Weighted Anderson clusters for the spin-½ Heisenberg chain of corner-sharing pentagons

Each cell n ∈ ℤ has spins aₙ, bₙ, cₙ and dₙ of length ½ (ħ = 1), and

H = Σₙ [−aₙ·bₙ − bₙ·dₙ − dₙ·aₙ₊₁ + aₙ·cₙ + cₙ·aₙ₊₁].

Bound the ground-state energy per cell, e, by sharing each coupling among its copies in a finite cluster, equally and then optimally.

Gaps and percentage ranges come from the printed, rounded bounds, and the ranges are rounded outwards (lower ends down, upper ends up).

If the translates of K add up to H, then e is at least K's lowest level. All bounds are verified and rounded outwards. On the consecutive sites a₁, b₁, c₁, d₁, a₂ (written a₁…a₂), equal shares give

K = −a₁·b₁ − b₁·d₁ − d₁·a₂ + a₁·c₁ + c₁·a₂.

For total spin 3/2, with a₁ + b₁, a₁ + b₁ + c₁ and a₁ + b₁ + c₁ + d₁ of lengths (0, ½, 1), (1, ½, 1), (1, 3/2, 1) or (1, 3/2, 2), the matrix is [[3/4, −√3/3, −√6/6, 0], [−√3/3, −5/4, √2/4, √30/12], [−√6/6, √2/4, 3/4, −√15/6], [0, √30/12, −√15/6, −1/4]]. The sectors of K begin at −0.75 for total spin ½ (5 multiplets), −(2 + √21)/4 ≈ −1.646 for 3/2 (4) and −0.25 for 5/2 (1). So e ≥ −1.646.

On a₁…c₂, equal shares give

K = −(1/2) (a₁·b₁ + a₂·b₂) − b₁·d₁ − d₁·a₂ + (1/2) (a₁·c₁ + a₂·c₂) + c₁·a₂.

The sectors of K begin at −1.425 for total spin ½ (14 multiplets), −1.5854 for 3/2 (14), −1.355 for 5/2 (6) and −0.25 for 7/2 (1). So e ≥ −1.586.

The lowest multiplet has ⟨a₁·b₁⟩ = 0.231 and ⟨a₂·b₂⟩ = 0.207; ⟨a₁·c₁⟩ = −0.428 and ⟨a₂·c₂⟩ = −0.415. To first order, moving part of a positive coupling to a copy with a higher mean, or of a negative coupling to a copy with a lower mean, raises the level. Optimizing and rounding gives

K = −0.1 a₁·b₁ − 0.9 a₂·b₂ − b₁·d₁ − d₁·a₂ + 0.4 a₁·c₁ + 0.6 a₂·c₂ + c₁·a₂.

The sectors of K begin at −1.344 for total spin ½, −1.5802 for 3/2, −1.302 for 5/2 and −0.25 for 7/2. So e ≥ −1.581.

Matrix-product states of bond dimension χ give e ≤ −1.483 (χ = 2), −1.502 (χ = 4) and −1.504 (χ = 8 to 48). For 14 of the 33 clusters tried, picked by their results, the table has the lower bound with equal shares, that level's total spin, and the bound with optimized shares. A gap is the distance to −1.504 as a fraction of |e| ≈ 1.504.

cluster | spins | states | equal shares | total spin | gap | optimized | gap | time
a₁…a₂ | 5 | 32 | −1.646 | 3/2 | 9.4% | −1.646 | 9.4% | 0.01 s
b₁…c₂ | 6 | 64 | −1.641 | 1 | 9.1% | −1.641 | 9.1% | 0.01 s
a₁…c₂ | 7 | 128 | −1.586 | 3/2 | 5.5% | −1.581 | 5.1% | 0.03 s
a₁…d₂ | 8 | 256 | −1.583 | 2 | 5.3% | −1.575 | 4.7% | 0.06 s
a₁…a₃ | 9 | 512 | −1.588 | 5/2 | 5.6% | −1.542 | 2.5% | 0.1 s
b₁…b₃ | 9 | 512 | −1.587 | 5/2 | 5.5% | −1.572 | 4.5% | 0.1 s
c₁…c₃ | 9 | 512 | −1.579 | 3/2 | 5.0% | −1.558 | 3.6% | 0.04 s
d₁…d₃ | 9 | 512 | −1.587 | 5/2 | 5.5% | −1.572 | 4.5% | 0.09 s
a₁…b₃ | 10 | 1024 | −1.585 | 3 | 5.4% | −1.541 | 2.5% | 0.2 s
a₁…c₃ | 11 | 2048 | −1.556 | 5/2 | 3.5% | −1.533 | 1.9% | 0.2 s
a₁…d₃ | 12 | 4096 | −1.554 | 3 | 3.3% | −1.532 | 1.9% | 0.4 s
a₁…a₄ | 13 | 8192 | −1.562 | 7/2 | 3.9% | −1.521 | 1.1% | 3 s
c₁…c₄ | 13 | 8192 | −1.553 | 5/2 | 3.3% | −1.528 | 1.6% | 1 s
a₁…b₄ | 14 | 16384 | −1.559 | 4 | 3.7% | −1.521 | 1.1% | 9 s

So −1.521 ≤ e ≤ −1.504. The lower bound comes from the row a₁…a₄, by a separate certificate that is not printed. Optimized, a₁…a₃ already beats the −1.553 of 13 spins with equal shares. The cluster b₁…b₃, which cuts a₁·b₁, a₁·c₁ on the left and b₃·d₃, a₃·c₃ on the right, leaves an optimized gap of 0.068, which is 1.8 times the 0.038 of a₁…a₃, which cuts d₀·a₁, c₀·a₁ on the left and a₃·b₃, a₃·c₃ on the right. On a₁…c₃ optimizing gains 0.023. With the rest kept equal, reweighting aₙ·bₙ, bₙ·dₙ and dₙ·aₙ₊₁ alone recovers 3% of the unrounded gain; aₙ·cₙ and cₙ·aₙ₊₁ alone, 62% (separate gains need not add up).

On a₁…b₄, the rounded shares below, listed from left to right, prove e ≥ −1.523. This cluster's −1.521 in the table above uses the shares before rounding. At the optimum, some state of the lowest level gives all copies of a term one mean. The means are uncertified.

term | copies' means at equal shares | new shares | common mean at the optimum | trial state
aₙ·bₙ | 0.20, 0.21, 0.22, 0.22 | 0.07, −0.43, −0.61, −0.03 | 0.223 | 0.221
bₙ·dₙ | 0.25, 0.25, 0.25 | −0.45, −0.11, −0.44 | 0.245 | 0.248
dₙ·aₙ₊₁ | 0.22, 0.22, 0.22 | −0.63, −0.44, 0.07 | 0.223 | 0.221
aₙ·cₙ | −0.58, −0.43, −0.37 | 0.1, 0.52, 0.38 | −0.416 | −0.407
cₙ·aₙ₊₁ | −0.33, −0.41, −0.51 | 0.37, 0.52, 0.11 | −0.413 | −0.407

The classical energy is −1.25, so fluctuations deepen it by 20.3 to 21.7%. Linear spin-wave theory gives −1.4733, above [−1.521, −1.504].

With coupling J on aₙ·cₙ and cₙ·aₙ₊₁, the cluster a₁…c₂ has these rounded best shares. The upper bounds use χ ≤ 16.

J | equal-share bound | shares of aₙ·bₙ | aₙ·cₙ | e ≥ | e ≤
0.25 | −0.940 | −0.33, −0.67 | 0.11, 0.14 | −0.940 | −0.919
0.5 | −1.147 | −0.2, −0.8 | 0.2, 0.3 | −1.145 | −1.106
1.5 | −2.042 | −0.1, −0.9 | 0.6, 0.9 | −2.034 | −1.917
2 | −2.509 | 0, −1 | 0.75, 1.25 | −2.498 | −2.338